Lower bounds from spin-reflection positivity for a C₁₂H₁₀ non-Kekulé diradical with one square and one hexagon in the Pariser–Parr–Pople model

The molecule is C₁₂H₁₀, with the SMILES [CH2]C([CH2])=Cc1ccc2c(c1)C=C2. Its 12 carbons, numbered in that order, have one π orbital each, and the 13 bonds are 1–2–3, 4–5–…–10, 11–12, 2–4, 5–10, 8–12 and 9–11. The Hamiltonian is H = −t Σ hᵢⱼ + U Σ nᵢ↑nᵢ↓ + Σ Vᵢⱼ(nᵢ − 1)(nⱼ − 1), where hᵢⱼ = Σσ (c†ᵢσ cⱼσ + h.c.) hops along a bond. Here t = 2.4 eV and U = 11.26 eV. The geometry is idealized as flat, with bonds of 1.4 Å, regular rings, radial bonds from the rings and 120° angles in the chains; 1–2–4–5 and 2–4–5–10 are trans. The last sum has each pair of atoms once. At r Å apart, Vᵢⱼ is Ohno's form U/√(1 + (Ur/14.4)²) rounded to 0.01 eV, which at the shortest distances gives 7.59 eV at 1.40 Å, 6.11 eV at 1.98 Å and 5.25 eV at 2.425 Å.

E(M) is the lowest energy of this finite lattice model with 12 π electrons and Sᶻ = M, that is, with total spin at least M. We certify these energies and the spin gap.

Bounds are rounded outwards (lower ones down, upper ones up), unless marked ≈. Differences and percentages come from the printed numbers, and errors marked < are rounded up.

Atoms 1, 3, 4, 6, 8, 10 and 11 form one sublattice, against five in the other, and we start from half the difference, M = 1. Exchange particles and holes for the down spins, with a sign on one sublattice. A state becomes a 792×792 matrix W, indexed by the occupations a of seven up electrons and b of seven down holes. H acts as L(W) = TW + WT + D∘W, where T is the spinless hopping, ∘ multiplies entries, and D(a, b) = ½Σᵢⱼ Vᵢⱼ(aᵢ − bᵢ)(aⱼ − bⱼ) with Vᵢᵢ = 11.26 eV. Moving one electron from atom 1 to 2 costs D = 11.26 − 7.59 = 3.67 eV. The matrix V has no eigenvalue below 1.64 eV, so the cross term −a·Vb is minus a Gram matrix.

Replacing a Hermitian W by |W| can't raise that term and changes no other, so some lowest state has W₀ ⪰ 0 (Lieb). If W ≻ 0 and L(W) ⪰ eW, then E(1) tr(W₀W) = tr(W₀L(W)) ≥ e tr(W₀W). This matrix form of Barta's bound needs only 792×792 factorizations for 627,264 amplitudes. The Hückel levels are ±5.751, ±4.642, ±3.487, ±2.680, ±0.957 and 0 (twice) eV. W = 1 has L(W) = 2T, so the lowest seven give e ≈ 2×(−17.517) = −35.034 eV. The best determinant found gives −23.90484 eV and a converged Lanczos vector −25.21313 eV. Errors below are measured from the latter, as shares of the correlation energy between the two, 1.30829 eV.

The matrix exp(−βT) is a projected spin-density-wave state, and multiplying its entries by exp(−gD), a Jastrow factor, keeps it positive (β and g are in 1/eV). With tr W² = 1 and δ = 10⁻⁷ added to the diagonal, the largest e and the Rayleigh quotient bracket E(1) (a dash is below −100):

β | g = 0 | g = 0.02 | g = 0.05 | g = 0.07 | g = 0.1
0.3 | [−39, −22.8] | [−28.1, −22.6] | [−27.2, −22.0] | [−27.4, −21.4] | [−28.0, −20.5]
0.5 | [–, −23.7] | [−76, −24.0] | [−29.2, −24.2] | [−26.4, −24.0] | [−26.9, −23.6]
0.7 | [–, −23.6] | [–, −24.1] | [−41, −24.59] | [−28.5, −24.67] | [−27.1, −24.50]
1.5 | [–, −23.0] | [–, −23.8] | [−70, −24.57] | [−54, −24.84] | [−41, −24.93]
3 | [–, −22.7] | [–, −23.5] | [–, −24.41] | [–, −24.72] | [–, −24.88]
10 | [–, −22.6] | [–, −23.4] | [–, −24.33] | [–, −24.66] | [–, −24.83]

The best lower bound here, at β = 0.5 and g = 0.07, errs by 91%, and the best upper bound, at β = 1.5 and g = 0.1, by 22%. The latter state's own lower bound is worse than that of W = 1. Lanczos vectors grown from W = 1 needn't be positive, so δ is tuned for their lower bounds.

steps | least eigenvalue of W | δ | E(1) ≥ | error | E(1) ≤ | error
4 | −0.03 | 0.1 | −30.05 | 370% | −20.292 | 376%
8 | −0.01 | 0.1 | −26.88 | 127% | −24.444 | 59%
12 | −0.01 | 0.3 | −29.63 | 338% | −24.988 | 17%
16 | −0.01 | 0.3 | −30.89 | 434% | −25.167 | 3.5%
24 | −5×10⁻⁴ | 0.003 | −27.51 | 176% | −25.2113 | 0.14%
32 | −7×10⁻⁵ | 0.001 | −27.31 | 160% | −25.21304 | 0.0069%
48 | −4×10⁻⁶ | 3×10⁻⁵ | −25.36 | 11% | −25.21313 | <0.0008%

After 123 Lanczos steps, W's eigenvalues begin 0.911, 0.214, 0.195, 0.133 and 0.118, and 13 of the 792 are below 10⁻⁷. With δ = 10⁻⁹ it proves −25.21314 ≤ E(1) ≤ −25.21313 eV, in 10 s. Other sectors go the same way.

M | size of W | free electrons | E(M) ≥ | E(M) ≤ | E(M) − E(M − 1)
0 | 924 | −35.034 | −25.2132 | −25.2131 | –
1 | 792 | −35.034 | −25.2132 | −25.2131 | [−0.0001, 0.0001]
2 | 495 | −33.120 | −23.8807 | −23.8806 | [1.3324, 1.3326]
3 | 220 | −27.760 | −19.8985 | −19.8984 | [3.9821, 3.9823]
4 | 66 | −20.786 | −14.5358 | −14.5357 | [5.3626, 5.3628]
5 | 12 | −11.502 | −7.9467 | −7.9466 | [6.5890, 6.5892]
6 | 1 | 0.000 | 0.0000 | 0.0000 | [7.9466, 7.9467]

So E(1) belongs to a triplet, no state lies more than 0.0001 eV below it, and the lowest state of higher spin is 1.3324 to 1.3326 eV above it, against 1.914 eV for free electrons.